Bound states of a network with eleven attractive vertices and three leads

The wires are AB, AC, BD, CE, DF, EG, EH, FI, GH, GJ, IL, JK, JL of length 1. Half-infinite leads start at C, E and K. A continuous ψ has the energy ∫ψ′² + Σαψ(vertex)², with α = −3/2 at C, F, K and L; α = −1 at E, G and I; α = −1/2 at A, B, D and H; α = 0 at J. Count the levels λ = −κ² below the continuum, and bound them.

Bounds on λ and κ are rounded outwards (lower ones down, upper ones up), and for the supersolution κ coth κℓ is rounded down and κ/sinh κℓ up. Percentages and factors come from the printed bounds, and are rounded up.

For given vertex values, named after the vertices, the least energy is approached with ψ linear on the wires and nearly constant on the leads:

3A²/2 + 3B²/2 + C²/2 + 3D²/2 + 2E² + F²/2 + 2G² + 3H²/2 + I² + 3J² − K²/2 + L²/2 − 2AB − 2AC − 2BD − 2CE − 2DF − 2EG − 2EH − 2FI − 2GH − 2GJ − 2IL − 2JK − 2JL
= −(1/2)(K + 2J)² + (3/2)(A − 2B/3 − 2C/3)² + (5/6)(B − 4C/5 − 6D/5)² − (7/10)(C + 8D/7 + 10E/7)² + (17/14)(D + 16E/17 − 14F/17)² − (11/34)(F − 32E/11 + 34I/11)² + (3/2)(H − 2E/3 − 2G/3)² + (146/33)(E − 55G/146 − 48I/73)² + (103/146)(G − 160I/103 − 146J/103)² + (49/103)(I − 160J/49 − 103L/49)² − (73/49)(J + 209L/73)² + (1549/146)L².

With four negative squares, there are exactly four negative levels.

Cutting every wire at its midpoint lowers all levels, and forcing ψ = 0 at a vertex's neighbours raises the lowest. Either way, each attractive vertex is left at the centre of a star, whose κ solves one equation.

vertex | cut star | pinned star
A, B, D, H | κ[2 tanh(κ/2)] = 1/2, κ ≤ 0.723 | unbound: Σ1/ℓ = 2 ≥ 1/2
C | κ[1 + 2 tanh(κ/2)] = 3/2, κ ≤ 0.838 | unbound: Σ1/ℓ = 2 ≥ 3/2
E | κ[1 + 3 tanh(κ/2)] = 1, κ ≤ 0.553 | unbound: Σ1/ℓ = 3 ≥ 1
F, L | κ[2 tanh(κ/2)] = 3/2, κ ≤ 1.307 | unbound: Σ1/ℓ = 2 ≥ 3/2
G | κ[3 tanh(κ/2)] = 1, κ ≤ 0.84 | unbound: Σ1/ℓ = 3 ≥ 1
I | κ[2 tanh(κ/2)] = 1, κ ≤ 1.044 | unbound: Σ1/ℓ = 2 ≥ 1
K | κ[1 + tanh(κ/2)] = 3/2, κ ≤ 1.021 | κ[1 + coth(κ)] = 3/2, κ ≥ 0.437

So −1.71 ≤ λ₁ ≤ −0.190.

For given vertex values, the least energy plus κ²∫ψ² is a quadratic form. Its matrix Q has the diagonal α + κ×(leads) + Σκ coth κℓ and the off-diagonals −κ/sinh κℓ. At κ = 1.05, (κ coth κℓ, κ/sinh κℓ) is (1.343, 0.838) for ℓ = 1. Rounded down and applied to (7, 12, 4, 24, 3, 50, 6, 4, 46, 13, 13, 42), Q gives

A: 2.186×7 − 0.838×(12 + 4) = 1.894
B: 2.186×12 − 0.838×(7 + 24) = 0.254
C: 2.236×4 − 0.838×(7 + 3) = 0.564
D: 2.186×24 − 0.838×(12 + 50) = 0.508
E: 4.079×3 − 0.838×(4 + 6 + 4) = 0.505
F: 1.186×50 − 0.838×(24 + 46) = 0.64
G: 3.029×6 − 0.838×(3 + 4 + 13) = 1.414
H: 2.186×4 − 0.838×(3 + 6) = 1.202
I: 1.686×46 − 0.838×(50 + 42) = 0.46
J: 4.029×13 − 0.838×(6 + 13 + 42) = 1.259
K: 0.893×13 − 0.838×13 = 0.715
L: 1.186×42 − 0.838×(46 + 13) = 0.37

Such a positive vector with no negative row (a supersolution) makes Q positive semidefinite, so λ₁ ≥ −1.1025. In general Q has one negative pivot for each level below −κ². Take the pivots from A to L.

At κ = 1.04 they are 2.17, 1.85, 1.83, 1.78, 3.66, 0.777, 2.82, 1.60, 0.766, 3.70, 0.686, 0.0054, and at 1.039 the negative one is L's −0.0019, so −1.0816 ≤ λ₁ ≤ −1.0795.
At κ = 0.729 they are 1.84, 1.39, 0.965, 1.14, 2.30, 0.084, 2.05, 0.444, −15.5, 2.74, 0.094, 0.016, and at 0.728 the negative ones are I's −17 and L's −0.0064, so −0.5315 ≤ λ₂ ≤ −0.5299.
At κ = 0.638 they are 1.76, 1.27, 0.713, 0.887, 1.55, −0.387, 2.07, 0.676, 1.18, 0.988, −0.615, 0.027, and at 0.637 the negative ones are F's −0.40, K's −0.70 and L's −0.00018, so −0.4071 ≤ λ₃ ≤ −0.4057.
At κ = 0.36 they are 1.59, 0.982, −0.030, 12.6, 4.02, −0.060, 4.15, 3.35, 2.31, 2.37, −0.501, 0.0018, and at 0.359 the negative ones are C's −0.033, F's −0.063, K's −0.50 and L's −0.0026, so −0.12960 ≤ λ₄ ≤ −0.12888.

Against those upper bounds, κ² of the deepest cut stars overstates the binding energies by at most 59%, a factor of 3.3, a factor of 2.7 and a factor of 8.1, and the supersolution, with κ set just above the numerical ground state's, overstates the first by at most 2.2%.